Temple and Schur bounds for Mn₄ as a square with coupled diagonals

Sites 1, 3 are Mn²⁺ (s = 5/2); sites 2, 4 are Mn³⁺ (s = 2). H = Σ J Sᵢ·Sⱼ over 6 bonds (model values, cm⁻¹):
J = 6 on 2–4
J = −4 on 1–2, 1–4
J = 3 on 1–3
J = 2 on 2–3, 3–4
Bound E(S), the lowest energy of total spin S, and find the ground state's spin.

Bounds are rounded outwards (lower ones down, upper ones up), and the squared elements w and the terms of Schur's sum are rounded up. Errors and differences come from the printed numbers.

With S(…) summing spins, H is H₀ = 6 S₂·S₄ − 4 S₁·S(2,4) + 2 S(1,2,4)·S₃ plus V = S₁·S₃. If S(2,4) and S(1,2,4) have spins a and b, H₀ has Kambe's levels ε = 5 a(a+1) − 3 b(b+1) + S(S+1) − 27.25. Also S₁·S₃ ≥ −(5/2)×(5/2 + 1) = −8.75.

By Weyl, a sector's nth level is at least its nth ε − 8.75; ρ is this bound for n = 2. Its first Kambe state has ⟨H⟩ = η ≥ E, where each bond of V adds J × projection factors × the dot product of the groups it joins. V's squared elements w to other states follow from 6j symbols, and only nonzero ones are listed. Temple gives E ≥ η − Σw/(ρ − η) if η < ρ. The Schur complement gives E ≥ L if L < ρ and Σ w/(ε − 8.75 − L) ≤ η − L.

S = 2, 18 multiplets: (a, b) = (2, 9/2) at ε = −65.5, (1, 7/2) at −58.5, (0, 5/2) at −47.5, (2, 7/2) at −38.5, …
  η = −65.5 + 1×(5/9)×(−55/4) = −2633/36, between −73.13889 and −73.13888, and ρ = −67.25.
  To (2, 7/2) at −38.5: w < 1.544
  Temple: E ≥ −73.13889 − 1.544/5.88888 ≥ −73.4011.
  Schur: L = −73.1984 works, as 1.544/25.9484 ≤ 0.05951 ≤ 0.05951.

S = 1, 13 multiplets: (a, b) = (1, 7/2) at ε = −62.5, (0, 5/2) at −51.5, (2, 7/2) at −42.5, (1, 5/2) at −41.5, …
  η = −62.5 + 1×(5/7)×(−45/4) = −1975/28, between −70.535715 and −70.535714, and ρ = −60.25.
  To (1, 5/2) at −41.5: w < 0.68028
  Temple: E ≥ −70.535715 − 0.68028/10.285714 ≥ −70.6019.
  Schur: L = −70.5692 works, as 0.68028/20.3192 ≤ 0.03348 ≤ 0.033485.

S = 3, 20 multiplets: (a, b) = (3, 11/2) at ε = −62.5, (2, 9/2) at −59.5, (1, 7/2) at −52.5, (0, 5/2) at −41.5, …
  η = −62.5 + 1×(5/11)×(−65/4) = −3075/44, between −69.88637 and −69.88636, and ρ = −68.25.
  To (3, 9/2) at −29.5: w < 2.232
  Temple: E ≥ −69.88637 − 2.232/1.63636 ≥ −71.2504.
  Schur: L = −69.9568 works, as 2.232/31.7068 ≤ 0.0704 ≤ 0.07043.

Diagonalization certifies −73.191805 ≤ E(2) ≤ −73.191804. Errors from that upper end, relative to η − E ≈ −73.13888 + 73.191804 = 0.052924, with Schur and Ritz keeping the lowest Kambe states exactly:
  Weyl: ≥ −74.25 (1999%)
  Temple: ≥ −73.4011 (395%)
  1 to 3 states: ≥ −73.1984 (12%), ≤ −73.13888 (100%)
  5 states: ≥ −73.191823 (0.036%), ≤ −73.19163 (0.33%)
  9 states: ≥ −73.191805 (<0.01%), ≤ −73.191804 (<0.01%)
Second-order perturbation theory, −73.13888 − 1.544/27 ≈ −73.1961, is too low by 8.1% of η − E.

For other spins Weyl gives E(4) ≥ −63.25 from (3, 11/2), E(0) ≥ −62.25 from (0, 5/2), E(5) ≥ −53.25 from (3, 11/2), and no less for the rest. So S = 2 is lowest, by between −70.5692 + 73.191804 = 2.622604 and −70.535714 + 73.191805 = 2.656091 cm⁻¹.